Building the Kantorovich potential of five electrons on 11 sites of a diamond lattice

A finite lattice model has five electrons, at most one per site. With coordinates in units of 1/√3, the sites are A (2,2,0), B (1,3,1), C (0,2,2), D (2,4,2), E (1,1,3), F (3,3,3), G (0,0,4), H (2,2,4), J (4,4,4), K (5,3,5), L (3,5,5). The Coulomb pair energy 100/r is rounded to w = 100, 61, 52, 43, 40, 35, 33, 31, 29 at squared distances r² = 1, 8/3, 11/3, 16/3, 19/3, 8, 9, 32/3, 35/3. The mean occupations are ρ = A 0.6, B 0.2, C 0.6, D 0.6, E 0.4, F 0.4, G 0.4, H 0.6, J 0.4, K 0.6, L 0.2. A plan is a mixture of configurations (lists of occupied sites) with these means, and V is the least mean repulsion of any plan. No quantum state with these occupations has less.

The pair energies are
    B   C   D   E   F   G   H   J   K   L
A 100  61  61  52  52  35  43  35  29  29
B     100 100  61  61  40  52  40  31  35
C          61 100  52  61  61  35  29  33
D              52 100  35  61  61  40  52
E                  61 100 100  40  35  35
F                      40 100 100  61  61
G                          61  31  29  29
H                              61  52  52
J                                 100 100
K                                      61

Given any potential u on the sites, call a configuration's repulsion minus its sum of u its net energy. If c is the lowest of the 462 net energies, averaging gives V ≥ c + Σ u_i ρ_i. Start from the Fermi–Amaldi potential, 4/5 of Σ_{j≠i} w_ij ρ_j, rounded: u = A 169, B 254, C 202, D 211, E 242, F 259, G 172, H 224, J 217, K 159, L 187. The lowest is BEFKL, with c = 502 − 254 − 242 − 259 − 159 − 187 = −599, so V ≥ −599 + 1023.2 = 424.2.

If every lowest configuration has at most k electrons in a set S, but ρ(S) > k, raising u on S by δ gains δ(ρ(S) − k), until a fuller configuration ties. Each step scans many sets for an S with a large gain. It lists the configurations that are lowest, then one that ties with them soonest and its present net energy. A site written twice counts double, and is raised by 2δ.
1. S = ACDH has ρ = 2.4 but gets none from BEFKL. ACDHJ has 4 there, at 540 − 169 − 202 − 211 − 224 − 217 = −483, so δ = 116/4 = 29. Now u = (198, 254, 231, 240, 242, 259, 172, 253, 217, 159, 187), c = −599, V ≥ 493.8.
2. S = CDEGK has ρ = 2.6 but gets 2 from ACDHJ, BEFKL. CDGHJ has 3 there, at 528 − 231 − 240 − 172 − 253 − 217 = −585, so δ = 14. Now u = (198, 254, 245, 254, 256, 259, 186, 253, 217, 173, 187), c = −627, V ≥ 502.2.
3. S = ABCEFGHJK has ρ = 4.2 but gets 4 from ACDHJ, BEFKL, CDGHJ. ACGHJ has 5 there, at 484 − 198 − 245 − 186 − 253 − 217 = −615, so δ = 12. Now u = (210, 266, 257, 254, 268, 271, 198, 265, 229, 185, 187), c = −675, V ≥ 504.6.
4. S = ADEGK has ρ = 2.6 but gets 2 from ACDHJ, ACGHJ, BEFKL, CDGHJ. ACDHK has 3 there, at 498 − 210 − 257 − 254 − 265 − 185 = −673, so δ = 2. Now u = (212, 266, 257, 256, 270, 271, 200, 265, 229, 187, 187), c = −679, V ≥ 505.8.
5. S = ADEFG has ρ = 2.4 but gets 2 from ACDHJ, ACDHK, ACGHJ, BEFKL, CDGHJ. ACDGJ has 3 there, at 476 − 212 − 257 − 256 − 200 − 229 = −678, so δ = 1. Now u = (213, 266, 257, 257, 271, 272, 201, 265, 229, 187, 187), c = −681, V ≥ 506.2.
6. S = ACDEEFGHJKL has ρ = 5.2 but gets 5 from ACDGJ, ACDHJ, ACDHK, ACFGK, ACGHJ, ADGHJ, BEFKL, CDGHJ. ACDEJ has 6 there, at 558 − 213 − 257 − 257 − 271 − 229 = −669, so δ = 12. Now u = (225, 266, 269, 269, 295, 284, 213, 277, 241, 199, 199), c = −741, V ≥ 508.6.

The lowest configurations can now be mixed into ρ, and such a plan attains the bound:
probability | configuration | repulsion | sum of u
0.2 | ACDHK | 61 + 61 + 43 + 29 + 61 + 61 + 29 + 61 + 40 + 52 = 498 | 1239
0.2 | ACFGK | 61 + 52 + 35 + 29 + 52 + 61 + 29 + 40 + 61 + 29 = 449 | 1190
0.2 | ADEHJ | 61 + 52 + 43 + 35 + 52 + 61 + 61 + 100 + 40 + 61 = 566 | 1307
0.2 | BEFKL | 61 + 61 + 31 + 35 + 61 + 35 + 35 + 61 + 61 + 61 = 502 | 1243
0.2 | CDGHJ | 61 + 61 + 61 + 35 + 35 + 61 + 61 + 61 + 31 + 61 = 528 | 1269
Hence V = 0.2·498 + 0.2·449 + 0.2·566 + 0.2·502 + 0.2·528 = 508.6, which is 131.04 below the mean field, Σ_{i<j} w_ij ρ_i ρ_j = 639.64. Relative to that 131.04, the gap was 64% initially, 11% after step 1, 3.1% after step 3 and 1.8% after step 5.

A state with this density exceeds V by its mean net energy above c. The next configurations are ACEFK (1 above), ADEHK (1 above), BEFGK (3 above), ACDEK (4 above), ACFGL (4 above) and ADGHK (4 above), which ties with one other. So any state with this density, quantum or classical, whose repulsion is at most 508.7 has at least 90% of its probability on the twelve lowest ones.